The anatomy of a DQG certificate for HSCO with its O–C–S–H dihedral at 90°, (9e, 8o)

The model geometry is planar Cs, with these bond lengths in Å: C–O 1.17; C–S 1.78; S–H 1.35. Angles: O–C–S 129°, H–S–C 94°. Dihedral: O–C–S–H 180°. From there the two halves turn rigidly about C–S, until the dihedral O–C–S–H is 90°. H is the Coulomb Hamiltonian of 9 electrons in the 8 natural orbitals of a doublet CASSCF/cc-pVDZ solution, with 11 inner orbitals kept full. This finite model is defined by its integrals in double precision, and its lower bounds say nothing about the continuum.

Orbitals (main atomic weights):
1: σ(C–S); S 3p 43%, C 2s 36%
2: σ(C–O); O 2p 63%, C 2p 23%
3: π(C–O); O 2p 73%, C 2p 23%
4: π(C–O); O 2p 67%, C 2p 31%
5: π*(C–O); C 2p 39%, C 2s 22%, O 2p 19%
6: π*(C–O); C 2p 63%, O 2p 30%
7: σ*(C–O, C–S); C 2p 26%, C 2s 19%, S 3p 17%, non-valence 21%
8: σ*(C–O); C 2p 42%, O 2p 15%, non-valence 18%

The determinant Φ with occupations |22221000⟩ and unpaired spins up lies at −510.7835 hartree. E is H's lowest doublet eigenvalue, in millihartree (mEh) from there, and −E will be called the correlation energy. Which spin and symmetry blocks of the D, Q and G conditions carry the lower bound, and which squares hold its slack?

Energy bounds are rounded outwards (lower ones down, upper ones up). The gaps and percentages that follow come from the printed numbers, except the channels' shares in Φ and Ψ, which are rounded to add up to 100%.

⟨H⟩ is linear in the one- and two-electron density matrices (the moments), so its minimum under conditions that every state obeys is a lower bound, here certified in interval arithmetic. The minimizing moments are called the optimum. With annihilators a, occupations n = a†a and their total N, ⟨B†B⟩ ≥ 0 for any linear combination B of monomials aa (D), a†a† (Q) or a†a (G). The moments are averaged over the doublet (Φ's and Ψ's below, too), and obey the sum rules ⟨S²⟩ = 3/4 and ⟨X(N − 9)⟩ = 0 for X = 1 or a†a. So the 9 electrons form 12 singlet and 24 triplet pairs, and the 7 holes 15/2 and 27/2. The singlet operators are P(p,q) = (a_p↑a_q↓ + a_q↑a_p↓)/√2, P(p,p) = a_p↑a_p↓ and C(p,q) = (a†_p↑a_q↑ + a†_p↓a_q↓)/√2, and the triplets are represented by R(p,q) = a_p↑a_q↑ and M(p,q) = a†_p↑a_q↓. Each condition thus splits into a singlet and a triplet channel, which are matrices with a row for each operator.

Full CI (2,352 doublet functions) gives a state Ψ with the leading weights |22221000⟩ 0.941, |22201200⟩ 0.015, |22112100⟩ 0.0078, |22111110⟩ 0.0054, |21211101⟩ 0.0047, |21211110⟩ 0.0021 and occupations 1.994, 1.979, 1.969, 1.942, 1.011, 0.060, 0.025, 0.020. Ψ proves E ≤ −127.7 and is numerically exact, so a lower bound's gap to that is its own slack. DQG gives E ≥ −149.0 in 2.1 s, a gap of 21.3 mEh, or 17% of the correlation energy.

The multipliers found write H − L = Σ w B†B, with L the bound and w ≥ 0 in mEh, up to the sum rules and the spin average. So in Φ the squares add up to −L = 149 mEh. These are the largest, with the leading terms of each normalized B (all such details are uncertified).
block | terms of B that annihilate Φ | its other terms | w | ⟨B†B⟩ in Φ | product
G singlet | 0.57 C(2,8) + 0.38 C(4,6) + 0.34 C(2,7) + … | −0.21 C(1,1) + 0.16 C(6,4) − 0.15 C(5,5) + 0.13 C(2,2) − 0.12 C(5,3) + … | 1905 | 0.053 | 101
G triplet | 0.48 M(2,8) + 0.43 M(8,8) + 0.34 M(2,2) + … | −0.06 M(6,4) − 0.04 M(8,2) + 0.04 M(5,3) − 0.03 M(7,3) − 0.02 M(7,2) + … | 960 | 0.0071 | 6.82
D singlet | 0.64 P(7,7) + 0.62 P(8,8) + 0.33 P(6,6) + … | 0.07 P(3,3) + 0.06 P(4,4) + 0.06 P(2,2) + 0.05 P(1,1) − 0.02 P(1,2) + … | 342 | 0.015 | 5.13
Q singlet | 0.62 P†(1,5) + 0.33 P†(2,2) + 0.30 P†(3,3) + … | 0.09 P†(6,6) − 0.05 P†(5,7) + 0.05 P†(8,8) + 0.02 P†(5,8) + … | 338 | 0.012 | 4.06
That is 79% of the sum.

In Ψ they add up to the gap, and the bound would be exact if every B annihilated Ψ. These are the largest there.
block | terms of B that annihilate Φ | its other terms | w | ⟨B†B⟩ in Ψ | product
G singlet | 0.57 C(2,8) + 0.38 C(4,6) + 0.34 C(2,7) + … | −0.21 C(1,1) + 0.16 C(6,4) − 0.15 C(5,5) + 0.13 C(2,2) − 0.12 C(5,3) + … | 1905 | 0.00083 | 1.58
G triplet | 0.66 M(1,7) + 0.45 M(1,5) − 0.29 M(1,8) + … | 0.06 M(7,5) − 0.05 M(7,1) − 0.04 M(5,2) + 0.03 M(8,3) + 0.03 M(8,1) + … | 301 | 0.0033 | 0.993
G triplet | 0.48 M(2,8) + 0.43 M(8,8) + 0.34 M(2,2) + … | −0.06 M(6,4) − 0.04 M(8,2) + 0.04 M(5,3) − 0.03 M(7,3) − 0.02 M(7,2) + … | 960 | 0.0010 | 0.960
G singlet | 0.57 C(2,6) + 0.50 C(4,8) + 0.37 C(6,8) + … | −0.05 C(6,5) − 0.04 C(6,1) − 0.03 C(2,2) + 0.02 C(5,4) + 0.02 C(7,4) + … | 474 | 0.0020 | 0.948
That is 21% of the sum.

Each channel's share of those two sums, over all its squares before rounding, and the bound without it:
channel | rows | in Φ | in Ψ | E ≥ without it | factor on the gap
D singlet | 36 | 5% | 8% | −154.0 | ×1.23
D triplet | 28 | < 1% | 3% | −149.5 | ×1.02
Q singlet | 36 | 9% | 17% | −163.9 | ×1.70
Q triplet | 28 | < 1% | 5% | −151.7 | ×1.13
G singlet | 64 | 76% | 46% | −814 | ×32.2
G triplet | 64 | 10% | 21% | −159.9 | ×1.51

Without the G singlet, the optimum violates G, for example on orbitals 2 [σ(C–O)], 4 [π(C–O)], 6 [π*(C–O)] and 8 [σ*(C–O)]. Take B₁ = a†₆↑a₄↑, B₂ = a†₄↓a₆↓ and B₃ = a†₂↑a₈↑.
rounded mean of | Ψ | optimum
B₁†B₁ = n₄↑(1−n₆↑) = n₄↑ − n₄↑n₆↑ | 0.969 | 0.863
B₂†B₂ = (1−n₄↓)n₆↓ = n₆↓ − n₄↓n₆↓ | 0.027 | 0.122
B₃†B₃ = (1−n₂↑)n₈↑ = n₈↑ − n₂↑n₈↑ | 0.007 | 0.102
B₁†B₂ = a†₄↑a₆↑a†₄↓a₆↓ = a†₄↑a†₄↓a₆↓a₆↑ | −0.122 | −0.310
B₁†B₃ = a†₄↑a₆↑a†₂↑a₈↑ = −a†₂↑a†₄↑a₈↑a₆↑ | −0.027 | −0.235
B₂†B₃ = a†₆↓a₄↓a†₂↑a₈↑ = −a†₂↑a†₆↓a₈↑a₄↓ | 0.008 | −0.003
For B = B₁ + 2B₂ + 2B₃, the last column gives ⟨B†B⟩ = 0.863 + 4×0.122 + 4×0.102 − 4×0.310 − 4×0.235 − 8×0.003 = −0.445, against 0.573 in Ψ.

Without the Q singlet, the optimum violates Q, for example on orbitals 3 [π(C–O)] and 5 [π*(C–O)]. Take B₁ = a†₃↑a†₃↓ and B₂ = a†₅↑a†₅↓.
rounded mean of | Ψ | optimum
B₁†B₁ = (1−n₃↑)(1−n₃↓) = 1 − n₃↑ − n₃↓ + n₃↑n₃↓ | 0.005 | −0.002
B₂†B₂ = (1−n₅↑)(1−n₅↓) = 1 − n₅↑ − n₅↓ + n₅↑n₅↓ | 0.003 | −0.006
B₁†B₂ = a₃↓a₃↑a†₅↑a†₅↓ = a†₅↑a†₅↓a₃↓a₃↑ | −0.001 | −0.080
The last column's −0.006 for B₂ is already impossible, and the cross term makes it worse. For B = B₁ + B₂, ⟨B†B⟩ = −0.002 − 0.006 − 2×0.080 = −0.168, against 0.006 in Ψ.

Without the G triplet, the optimum violates G, for example on orbitals 2 [σ(C–O)] and 8 [σ*(C–O)]. Take B₁ = a†₂↑a₂↓ and B₂ = a†₈↑a₈↓.
rounded mean of | Ψ | optimum
B₁†B₁ = (1−n₂↑)n₂↓ = n₂↓ − n₂↑n₂↓ | 0.0072 | 0.0038
B₂†B₂ = (1−n₈↑)n₈↓ = n₈↓ − n₈↑n₈↓ | 0.0071 | 0.0008
B₁†B₂ = a†₂↓a₂↑a†₈↑a₈↓ = a†₂↓a†₈↑a₈↓a₂↑ | −0.0039 | −0.0057
In the last column the cross term's size exceeds the Cauchy–Schwarz limit √(0.0038×0.0008) = 0.0017. For B = B₁ + B₂, ⟨B†B⟩ = 0.0038 + 0.0008 − 2×0.0057 = −0.0068, against 0.0065 in Ψ.

Without the D singlet, the optimum violates D, for example on orbitals 5, 6 [π*(C–O)]. Take B₁ = a₅↓a₅↑ and B₂ = a₆↓a₆↑.
rounded mean of | Ψ | optimum
B₁†B₁ = n₅↑n₅↓ | 0.014 | 0.024
B₂†B₂ = n₆↑n₆↓ | 0.017 | 0.024
B₁†B₂ = a†₅↑a†₅↓a₆↓a₆↑ | 0.000 | −0.050
In the last column the cross term's size exceeds the Cauchy–Schwarz limit √(0.024×0.024) = 0.024. For B = B₁ + B₂, ⟨B†B⟩ = 0.024 + 0.024 − 2×0.050 = −0.052, against 0.031 in Ψ.

Without the Q triplet, the optimum violates Q, for example on orbitals 4 [π(C–O)] and 6 [π*(C–O)]. For B = a†₄↑a†₆↑, B†B = (1−n₄↑)(1−n₆↑) = 1 − n₄↑ − n₆↑ + n₄↑n₆↑ has the mean 0.001 in Ψ, but −0.003 in that optimum.